Ground-state bootstrap of a Kerr oscillator with one- and two-photon driving

A bosonic mode a has, with no cut-off on the number of quanta,
  H = 0.25a†³a³ − 0.5a†²a² + 2a†a + 0.25(a† + a) − 0.5(a†² + a²).
Bound its lowest eigenvalue E₀ on both sides.

Bounds, including derived ones, are rounded outwards (lower ones down, upper ones up). Widths and growth factors come from the printed numbers, and keep two significant digits.

Means are taken in a ground state, averaged over complex conjugation, so they are real. The equation of motion is
  [a, H] = 0.75a†²a³ − a†a² − a† + 2a + 0.25
For y(m, n) = ⟨a†ᵐaⁿ⟩, stationarity is the recursion
  0.75(m − n) y(m + 2, n + 2) + 0.25(m − n)(3m + 3n − 7) y(m + 1, n + 1) + n y(m + 1, n − 1) + 0.25(m − n)(m² + mn + n² − 5m − 5n + 12) y(m, n) − m y(m − 1, n + 1) − 0.25n y(m, n − 1) + 0.25m y(m − 1, n) + 0.5n(n − 1) y(m, n − 2) − 0.5m(m − 1) y(m − 2, n) = 0
Some of its first cases, as ⟨[O, H]⟩ = 0, are
  O = a: 0.75⟨a†²a³⟩ − ⟨a†a²⟩ + ⟨a⟩ + 0.25 = 0
  O = a²: 1.5⟨a†²a⁴⟩ − 0.5⟨a†a³⟩ + 3⟨a²⟩ − 2⟨a†a⟩ + 0.5⟨a⟩ − 1 = 0
  O = a†a²: 0.75⟨a†³a⁴⟩ + 0.5⟨a†²a³⟩ + ⟨a³⟩ − ⟨a†a²⟩ − 0.25⟨a²⟩ + 0.5⟨a†a⟩ − ⟨a⟩ = 0
  O = a³: 2.25⟨a†²a⁵⟩ + 1.5⟨a†a⁴⟩ + 4.5⟨a³⟩ − 3⟨a†a²⟩ + 0.75⟨a²⟩ − 3⟨a⟩ = 0
No operator lowers the ground energy, so ⟨O†[H, O]⟩ ≥ 0:
  O = a: −0.75⟨a†³a³⟩ + ⟨a†²a²⟩ + ⟨a²⟩ − 2⟨a†a⟩ − 0.25⟨a⟩ ≥ 0
  O = a†: 0.75⟨a†³a³⟩ + 1.25⟨a†²a²⟩ − ⟨a²⟩ + 0.25⟨a⟩ + 2 ≥ 0
  O = a†a: 2⟨a²⟩ − 0.25⟨a⟩ ≥ 0
  O = a²: −1.5⟨a†⁴a⁴⟩ + 0.5⟨a†³a³⟩ + 2⟨a†a³⟩ − 3⟨a†²a²⟩ − 0.5⟨a†a²⟩ + ⟨a²⟩ ≥ 0
  O = a†²: 1.5⟨a†⁴a⁴⟩ + 11.5⟨a†³a³⟩ − 2⟨a†a³⟩ + 18⟨a†²a²⟩ + 0.5⟨a†a²⟩ − 5⟨a²⟩ + 9⟨a†a⟩ + ⟨a⟩ + 6 ≥ 0

For a short certificate, H equals −0.36 + v†Gv, where the positive pivots of G's Gaussian elimination show that it is a sum of squares:
  v = (a†a², a, a†, 1), G = [0.25, −0.375, 0, 0; −0.375, 1.796, −0.5, 0.419; 0, −0.5, 0.204, −0.169; 0, 0.419, −0.169, 0.156], pivots ≈ 0.25, 1.2, 0.0013, 0.013
So E₀ ≥ −0.36.

By themselves, squares O†O with O above degree 3 add nothing, since their leading terms can't cancel. They count in the rows that impose both ⟨O†O⟩ ≥ 0 and ⟨O†[H, O]⟩ ≥ 0. The table has the least and greatest ⟨H⟩ that the constraints allow, for all O up to a degree, from exactly checked semidefinite duals. The width between them is relative to 0.192, the best upper bound's gain over the best coherent state, whose energy is about −0.065.

constraints | free moments | lower | upper | width | seconds
squares only | 15 | −0.256862 | none | — | 0.02
both, degree 3 | 17 | −0.256862 | −0.2540 | 0.015 | 0.06
both, degree 4 | 22 | −0.256815624 | −0.2568139 | 9.0×10⁻⁶ | 0.1
both, degree 5 | 27 | −0.256815584 | −0.256815583 | 5.2×10⁻⁹ | 0.3

A trial state with 70 oscillator states gives E₀ ≤ −0.256815583. With constraints left out at degree 4, each bound's distance from the opposite end of the best interval, [−0.256815584, −0.256815583], grows by the factor in brackets:

restriction | lower | upper
O above degree 3 only annihilates | −0.256859 (×1100) | −0.2553 (×900)
O above degree 3 has at most one creation operator | −0.256857 (×1000) | −0.2555 (×780)
⟨O†[H, O]⟩ ≥ 0 only to degree 3, stationarity kept | −0.25681575 (×4.1) | −0.25600 (×480)
⟨O†O⟩ only to degree 3 | −0.256859 (×1100) | −0.25622 (×350)

With ⟨H⟩ at most the trial state's energy, the constraints bound other means, beside uncertified values.

mean of | certified at degree 4 | an optimum with squares only
a†a | [0.22764, 0.22765] | 0.23
a†²a² | [0.25330, 0.25331] | 0.25
a† + a | [−0.62604, −0.62602] | −0.63
a†² + a² | [0.94443, 0.94444] | 0.94

The best coherent state, rounded to a = −0.3, gives E₀ ≤ −0.063. On the Fock states |0⟩, |1⟩, |2⟩, |3⟩, |4⟩,
  H = [0, 0.25, −0.5√2, 0, 0; 0.25, 2, 0.25√2, −0.5√6, 0; −0.5√2, 0.25√2, 3, 0.25√3, −√3; 0, −0.5√6, 0.25√3, 4.5, 0.5; 0, 0, −√3, 0.5, 8],
and the vector (1, −0.2, 0.29, −0.08, 0.07) gives E₀ ≤ −0.2519. The ratio ⟨a†²a²⟩/⟨a†a⟩² is in [4.8876, 4.8883], so the quanta are bunched. The variance of i(a† − a) is in [0.5108, 0.5109], below the vacuum's 1.